Slowest relaxation of a stirred mixture of 4 species

N particles react by
2A ⇌ A + D, k = 2 forward, 2 back
A + B ⇌ 2C, k = 1 forward, 3 back
A + C ⇌ 2D, k = 3 forward, 1 back
A + D ⇌ C + D, k = 1 forward, 3 back
2B ⇌ 2D, k = 9 forward, 1 back
at rates k·nn′/N, or k·n(n − 1)/N for like reactants. Bound the master equation's least nonzero decay rate Δ, over all compositions, as N → ∞.

All bounds are rounded outwards (lower ones down, upper ones up). The percentage width comes from the printed bounds.

Write dp/dt = −Hp/N. Detailed balance holds at A:B:C:D = 3:1:1:3, so H is similar to a sum of positive terms hᵢⱼ, one for each pair of particles. Two particles: H = [[4,−2,0], [−4,3,−3], [0,−1,3]] on AA,AD,CD; H = [[1,−6], [−1,6]] on AB,CC; H = [[3,0,−2], [0,18,−2], [−3,−18,4]] on AC,BB,DD; and H = 0 on any other pair. So a pair term has norm at most 20.263.

Upper bounds. The fractions obey a′ = −2a² − ab − 3ac + ad + 3c² + 3cd + d², b′ = −ab − 18b² + 3c² + 2d², c′ = 2ab − 3ac + ad − 6c² − 3cd + d², d′ = 2a² + 6ac − 2ad + 18b² − 4d². Near an equilibrium, linear observables are eigenfunctions up to an error of order 1/√N, so each nonzero eigenvalue x of the linearized dynamics is at least Δ. Its matrix is minus the Jacobian. For example, by composition A:B:C:D,
3:1:1:3 has [[13,3,−6,−12], [1,39,−6,−12], [−2,−6,30,−6], [−12,−36,−18,30]]/8, x(2x − 9)(2x² − 19x + 33) = 0, so Δ ≤ (19 − √97)/4 ≤ 2.288.

Lower bounds. H² sums products of pair terms that coincide (≥ 0), share one particle (T) or are disjoint (R ≥ 0). If T + tR ≥ κH for n particles and some fixed t, averaging over the n-subsets of N particles gives T + tR(n − 3)/(N − 3) ≥ κH(N − 2)/(n − 2). For large N the left side is at most H², so Δ ≥ κ/(n − 2). For n = 3, κ is the least generalized eigenvalue away from the zero mode. On the classes of connected states on which H acts:
the 16 states connected to AAA: κ = −6.233
ABC,BBB,BDD,CCC: H = [[4,0,−2,−18], [0,54,−2,0], [−3,−54,4,0], [−1,0,0,18]], T = [[18,0,−2,−270], [0,1944,−72,0], [−3,−1944,72,54], [−15,0,2,216]], (κ − 36)(κ² − 12κ − 3) = 0, κ = 6 − √39
That proves nothing.

Lower bounds on Δ as n grows. Knabe's version uses only the n-particle gap ε and the pair term's norm, and the other columns are κ/(n − 2):
n | largest matrix | gap ε of H ≥ | Knabe (ε − 20.263)/(n − 2) | t = 0 | t = 1 | t = 100 | seconds
3 | 16 | 0.5997 | none | fails (≈ −6.2) | fails (≈ −6.2) | fails (≈ −6.2) | 0.02
4 | 35 | 1.158 | none | fails (≈ −3.5) | fails (≈ −2.6) | fails (≈ −1.3) | 0.02
5 | 56 | 2.168 | none | fails (≈ −2.3) | fails (≈ −1.5) | 1.94 | 0.03
7 | 120 | 4.934 | none | fails (≈ −1.3) | fails (≈ −0.41) | 2.250 | 0.05
10 | 286 | 11.14 | none | fails (≈ −0.74) | 0.483 | 2.272 | 0.3

So 2.272 ≤ Δ ≤ 2.288, a width of 0.70% of the upper bound. A worst state (uncertified) at n = 10, t = 100 has mean composition 40:13:12:35%, against 37.5:12.5:12.5:37.5% for the best equilibrium above.